Bounds on BHeH⁶⁺ (line, R = 1.5 bohr) carried over from other molecules

Two electrons move in the continuum around fixed nuclei: B, H and He lie on a line in that order, with spacing R, where R = 1.5. In atomic units Ĥ = h₁ + h₂ + 1/r₁₂, with h = −∇²/2 − 5/r_B − 1/r_H − 2/r_He. Energies omit the nuclear repulsion, 2/1.5 + 5/1.5 + 10/3 = 8. The point group is C∞v, of whose rotations about the z axis only multiples of 45° are used to sort the states. How well do certified results for other charges and sizes bound the energy E of its lowest singlet and triplet, with no new integral?

Bounds are rounded outwards (lower ones down, upper ones up), with L/κ and its weighted sum rounded down. Percentages come from the printed numbers.

Let another molecule have the certified lower bound L, and fit on some of these centres when enlarged κ times. Scaling gives κT − ΣZ/r + 1/r₁₂ ≥ L/κ with its charges Z, where T is the kinetic energy. From a library of solved molecules of comparable charge and size, a linear program picks some, with weights w that use no more repulsion than Ĥ has (Σw ≤ 1), and leave a share t = 1 − Σwκ ≥ 0 of T. If charges totalling z are still missing, they and tT are bounded like a hydrogenic atom, which costs z²/t for singlets and 5z²/(8t) for triplets. Then E is at least Σ wL/κ less that cost. Each row names a molecule, its charges and the centres that it is put on, and κ is the first two centres' distance here over that in the molecule (rounded up if irrational).

singlets of diatomics | L | κ | Z at B | Z at H | Z at He | L/κ | w
BLi⁶⁺ (5, 3) on B, H | −24.434 | 1.5/2.5 = 0.6 | 5 | 3 | 0 | −40.724 | 1/3
BLi⁶⁺ (5, 3) on B, He | −24.434 | 3/2.5 = 1.2 | 5 | 0 | 3 | −20.362 | 2/3
weighted sum |  | 1 | 5 | 1 | 2 | −27.1494 | 1

No charge is missing, so E ≥ −27.1494.

singlets of up to three centres | L | κ | Z at B | Z at H | Z at He | L/κ | w
BLiH⁷⁺ (5, 1, 3) on B, H, He | −25.371 | 1.5/1.5 = 1 | 5 | 1 | 3 | −25.371 | 1/3
BHe₂⁷⁺ (5, 2, 2) on B, H, He | −26.045 | 1.5/1.5 = 1 | 5 | 2 | 2 | −26.045 | 1/3
BH⁴⁺ (5, 1) on B, He | −22.698 | 3/3 = 1 | 5 | 0 | 1 | −22.698 | 1/3
weighted sum |  | 1 | 5 | 1 | 2 | −24.7047 | 1

No charge is missing, so E ≥ −24.7047. From above, the library's best singlet trial function for this shape, that of BLiH⁷⁺ (5, 1, 3) on B, H, He, with κ = 1, has T ≤ 22.011, 1/r₁₂ ≤ 2.813 and Σ1/r ≥ 9.369 at B, 1.341 at H and 0.668 at He, so E ≤ 22.011 + (2.813 − 5·9.369 − 1.341 − 2·0.668) ≤ −24.698.

triplets of diatomics | L | κ | Z at B | Z at H | Z at He | L/κ | w
BLi⁶⁺ (5, 3) on B, H | −19.815 | 1.5/2.5 = 0.6 | 5 | 3 | 0 | −33.025 | 1/3
BLi⁶⁺ (5, 3) on B, He | −19.815 | 3/2.5 = 1.2 | 5 | 0 | 3 | −16.513 | 2/3
weighted sum |  | 1 | 5 | 1 | 2 | −22.0170 | 1

No charge is missing, so E ≥ −22.0170.

triplets of up to three centres | L | κ | Z at B | Z at H | Z at He | L/κ | w
BeHeH⁵⁺ (4, 1, 2) on B, H, He | −12.305 | 1.5/2 = 0.75 | 4 | 1 | 2 | −16.407 | 2/9
BHe₂⁷⁺ (5, 2, 2) on B, H, He | −20.506 | 1.5/1.5 = 1 | 5 | 2 | 2 | −20.506 | 5/18
CHeH⁷⁺ (6, 1, 2) on B, H, He | −24.602 | 1.5/1.5 = 1 | 6 | 1 | 2 | −24.602 | 2/9
BHe⁵⁺ (5, 2) on B, He | −17.010 | 3/2.5 = 1.2 | 5 | 0 | 2 | −14.175 | 5/18
weighted sum |  | 1 | 5 | 1 | 2 | −18.7468 | 1

No charge is missing, so E ≥ −18.7468. From above, the library's best triplet trial function for this shape, that of BeH₂⁴⁺ (4, 1, 1) on B, H, He, with κ = 0.75, has T ≤ 9.138, 1/r₁₂ ≤ 0.609 and Σ1/r ≥ 4.663 at B, 1.647 at H and 0.679 at He, so E ≤ 9.138/0.75² + (0.609 − 5·4.663 − 1.647 − 2·0.679)/0.75 ≤ −18.036.

Solving this system directly shows the losses. In brackets is each bound's distance from the direct upper bound, relative to the ionization energy (the ion's ground energy, from a separate trial function, less this level's upper bound: −13.835 + 24.702 = 10.867 for ¹Σ⁺, −13.835 + 18.202 = 4.367 for ³Σ⁺):

spin | direct enclosure | direct, without electron repulsion | carried lower bounds | carried upper bound
singlet | [−24.7024293, −24.7024179] | −27.672 (27%) | −27.1494 (23%), −24.7047 (0.021%) | −24.698 (0.041%)
triplet | [−18.20379, −18.20248] | −18.976 (18%) | −22.0170 (87%), −18.7468 (12%) | −18.036 (3.8%)

The carried bounds alone put the triplet at least 5.9512 above the singlet.